Consistent marginals for a spin-(3/2, 1, ½, ½) Heisenberg strip with four sites, one square and one pendant spin per cell

Each cell n ∈ ℤ has spins aₙ, bₙ, cₙ and dₙ of lengths 3/2, 1, ½ and ½ (ħ = 1), and

H = Σₙ [1.5 (aₙ·bₙ + bₙ·aₙ₊₁) − aₙ·cₙ − cₙ·aₙ₊₁ − cₙ·dₙ].

Bound the ground-state energy per cell, e, by requiring a cluster's density matrix to look translation invariant.

Gaps and percentages come from the printed, rounded numbers.

On the consecutive sites a₁, b₁, c₁, d₁, a₂, b₂ (written a₁…b₂), sharing each term equally among its copies gives

K = (3/4) (a₁·b₁ + a₂·b₂) + (3/2) b₁·a₂ − a₁·c₁ − c₁·a₂ − c₁·d₁,

whose translates add up to H. The lowest sectors of K begin at −7.247 for total spin 1 (25 multiplets), −7.7512 for 2 (29) and −6.953 for 3 (23). So e ≥ −7.752 (bounds are verified and rounded outwards). Averaged over translations, the true state has the same reduced density matrix (marginal) on a₁b₁ and a₂b₂, and minimizing ⟨K⟩ under that condition raises the bound to −7.637. To see what matters, each row below requires one more operator to have the same mean on all its copies in the cluster. Each was picked for its gain and simplicity, from up to 13 tried at that step.

operator | copies' means in the previous optimal density matrix | e ≥ | part of the full gain so far
aₙ·bₙ | −1.77, −2.15 | −7.637 | 100%

The multipliers of these conditions add terms that cancel between translates. Rounded, they give the certificate

K′ = 1.25 a₁·b₁ + 0.25 a₂·b₂ + 1.5 b₁·a₂ − a₁·c₁ − c₁·a₂ − c₁·d₁.

The lowest sectors of K′ begin at −7.126 for total spin 1, −7.63901 for 2 and −7.321 for 3. So e ≥ −7.640. The last row's −7.637 uses the multipliers before rounding, in a separate certificate.

Matrix-product states of bond dimension χ give e ≤ −7.248 (χ = 2), −7.339 (χ = 4) and −7.362 (χ = 8 to 32). The best product state found has −6.250, so the correlation energy is about 1.112. The table's three lower bounds impose no condition, equal means for the terms of H, and equal marginals. The gap from the third to −7.362 is given relative to the correlation energy.

best cluster tried of each length | states | no condition | terms of H | marginals | gap | time
a₁…a₂ | 192 | −7.652 | −7.652 | −7.652 | 26% | 0.3 s
a₁…b₂ | 576 | −7.752 | −7.637 | −7.637 | 25% | 0.4 s
a₁…c₂ | 1152 | −7.674 | −7.595 | −7.538 | 16% | 0.6 s
d₁…c₃ | 2304 | −7.674 | −7.595 | −7.525 | 15% | 0.8 s
c₁…c₃ | 4608 | −7.692 | −7.586 | −7.498 | 12% | 3 s

Hence −7.498 ≤ e ≤ −7.362. The lower bound comes from the marginals on c₁…c₃, by a separate certificate that is not printed. On c₁…c₃, operators outside H close 39% of the gap left at −7.586.

uncertified mean | optimum on 6 spins | on 9 | trial state
aₙ·bₙ | −1.952 | −1.958 | −1.906
bₙ·aₙ₊₁ | −2.013 | −1.962 | −1.906
aₙ·cₙ | 0.727 | 0.688 | 0.700
cₙ·aₙ₊₁ | 0.717 | 0.686 | 0.700
cₙ·dₙ | 0.245 | 0.244 | 0.245

The optimum has entropy 2.32 bits on a₁…b₂ but 2.37 on a₁b₁, a drop that no translation-invariant state can have. On c₁…c₃ the drop is 0.44 bits.

With coefficient g on O = aₙ·cₙ + cₙ·aₙ₊₁ + cₙ·dₙ, equal marginals within c₁…c₃ and freshly optimized trial states with χ ≤ 16 give:

g | e ≥ | e ≤ | product state | gap | ⟨O⟩ at the optimum | in the trial state
−0.25 | −6.338 | −6.160 | −4.938 | 15% | 1.430 | 1.529
−0.5 | −6.709 | −6.551 | −5.375 | 13% | 1.526 | 1.590
−1 | −7.498 | −7.362 | −6.250 | 12% | 1.618 | 1.645
−1.5 | −8.319 | −8.192 | −7.125 | 12% | 1.659 | 1.670
−2 | −9.155 | −9.031 | −8.000 | 12% | 1.682 | 1.685